Extinction rate of a population with one-way infection and drift

Each site of an infinite chain is empty (0) or holds a particle (1). Strings of adjacent sites change as follows:
1 → 0 at rate 1
10 → 11 at rate 0.5
01 → 10 at rate 1
Bound the gap α above the empty state: the supremum of the rates at which the mean particle number decays exponentially from every finite start.

Bounds are rounded outwards (lower ones down, upper ones up). Percentages come from the printed bounds.

Let [w] count the occurrences of a pattern w, with * for any site, and let a prime denote the expected rate of change. Empty sites can be eliminated, as in [10] = [1] − [11]. Then
[1]′ = −0.5[1] − 0.5[11]
[11]′ = 0.5[1] − 3.5[11] + 1.5[1*1] − 0.5[111]
[1*1]′ = 1.5[11] − 4[1*1] − 0.5[111] + 1.5[1**1] − [1*11] + 0.5[11*1]
[111]′ = 0.5[11] + 0.5[1*1] − 5[111] + 0.5[1*11] + [11*1] − 0.5[1111]

Lower bounds. These equations need not close. It is enough to find a combination F, at least a multiple of the particle number, with F′ ≤ −γF in every finite configuration; then α ≥ γ.
- F = [1] has F′ = −0.5[1] − 0.5[11]. On the configurations 1, 11, 101, 111, 1001, 1011, 1101, 1111, −F′/F is 0.50, 0.75, 0.50, 0.83, 0.50, 0.67, 0.67, 0.88. In general −F′ − 0.5F = 0.5[11] ≥ 0, so α ≥ 0.5.
- F = 6[1] − [11] = 5[1] + [01] has F′ = −3.5[1] + 0.5[11] − 1.5[1*1] + 0.5[111]. On the configurations 1, 11, 101, 111, 1001, 1011, 1101, 1111, −F′/F is 0.58, 0.59, 0.71, 0.66, 0.58, 0.68, 0.68, 0.69. In general −F′ − 0.58F = 0.02[1] + 0.08[11] + 1.5[101] + [111] ≥ 0, so α ≥ 0.58.
- F = 15[1] − 3[11] − [1*1] + [111] = 12[1] + 2[01] + [001] has F′ = −9[1] + 2[11] − 3[111] − 1.5[1**1] + 1.5[1*11] + 0.5[11*1] − 0.5[1111]. On the configurations 1, 11, 101, 111, 1001, 1011, 1101, 1111, −F′/F is 0.60, 0.59, 0.62, 0.67, 0.65, 0.61, 0.63, 0.71. In general −F′ − 0.59F = 0.035[1] + 0.705[101] + 2.885[111] + 0.115[0100] + 1.5[1001] + 0.885[1101] ≥ 0, so α ≥ 0.59.

Upper bounds. Ending the process once its particles span more than 3 sites only speeds the decay. The shapes 1, 11, 101, 111 then have the generator G = [[−1.5,0.5,0,0], [2,−3.5,1,0.5], [2,1,−5,0.5], [0,2,1,−4.5]]. The vector f = (8, 10, 7, 7) has −Gf = (7, 8.5, 5.5, 4.5) ≤ 0.875f, so α ≤ 0.875. Widths 2, 4, 6, 9, 12 with f optimized give 1.09, 0.748, 0.656, 0.6207, 0.6143 (the last in 4 s).

An F with F′ ≥ −γF likewise gives α ≤ γ. Linear programs over the patterns up to each length, verified in integers, give:
length | α ≥ | α ≤ | seconds
1 | 0.500 | 1.00 | 0.2
2 | 0.585 | 0.814 | 0.2
3 | 0.6065 | 0.705 | 0.2
4 | 0.6112 | 0.659 | 0.2
5 | 0.6124 | 0.637 | 0.3
6 | 0.6127 | 0.626 | 0.4
8 | 0.6128 | 0.6167 | 4

So 0.6128 ≤ α ≤ 0.6143, a width of 0.24% of the upper bound. Counts of single sites reach 81% of the upper bound.